5 repelling beads joined by 6 springs

Classical beads a to e move in three dimensions. Each of the springs ab, ac, bc, cd, ce, de has the energy r²/2, and each of the 10 pairs of beads adds 1/r³, r being their distance. Springs can cross. Enclose the lowest energy E₀.

Bounds are rounded outwards (lower ones down, upper ones up), and energies in other dimensions up. Gaps come from the printed bounds.

For any w > 0, 1/r³ ≥ m(w) − wr²/2 with m = (5/2)(w/3)^(3/5), and equality at w = 3/r⁵. Giving each pair a weight w leaves Σ m(w) plus a quadratic form in the positions, with the matrix Ω = L − L(w), where L is the springs' graph Laplacian and L(w) that of the weights. So Ω ⪰ 0 proves E₀ ≥ Σ m(w).

Equal weights. The degrees are 2, 2, 4, 2, 2, and det(λ − L) = λ(λ − 1)(λ − 3)²(λ − 5). Its lowest nonzero root, 1, must cover the eigenvalue 5w of L(w), so w = 0.2 and E₀ ≥ 4.92.

Paths. There are 6, 4 pairs at graph distances D = 1, 2. Try w = c/D⁵. By Cauchy–Schwarz a pair's r² is at most D times the sum of r² along a shortest path, so it loads each spring there by c/D⁴, shared equally among such paths. The loads, divided by c, are
ac bc cd ce: 1 + 2/16 = 1.125
ab de: 1
Loads up to 1 keep Ω ⪰ 0, so c ≈ 0.8889. The unrounded c gives m ≈ 1.2050, 0.1506 and E₀ ≥ 7.83. Testing Ω directly allows almost no more.

Free weights. E is convex in the Gram matrix of the beads, so its minimum in 4 dimensions is easy to find, and its unrounded distances give the best w, here rounded down.
pairs | D | r | w | m
ab de | 1 | 1.237 | 1.03 | 1.3163
ac bc cd ce | 1 | 1.285 | 0.854 | 1.1764
ad ae bd be | 2 | 2.418 | 0.0363 | 0.1769
Ω has the diagonal 0.043, 0.043, 0.584, 0.043, 0.043, and exact elimination finds only the positive pivots 0.04, 0.02, 0.003, 0.007. So E₀ ≥ 8.045. Weights of 14 digits (<0.01 s) give 8.0578521, and with the best of 150 descents in 3D,
8.0578521 ≤ E₀ ≤ 8.0578522.

Relative to the upper bound, the gap is 39% with equal weights, 2.8% with paths and under 0.0001% with free weights. The relaxed optimum spans 3 dimensions (numerically), with Σx² = 5.08, 0.765, 0.765 along its principal axes. The best energies found in 1D (10.4477) and in 2D (8.0671) obey the same bound.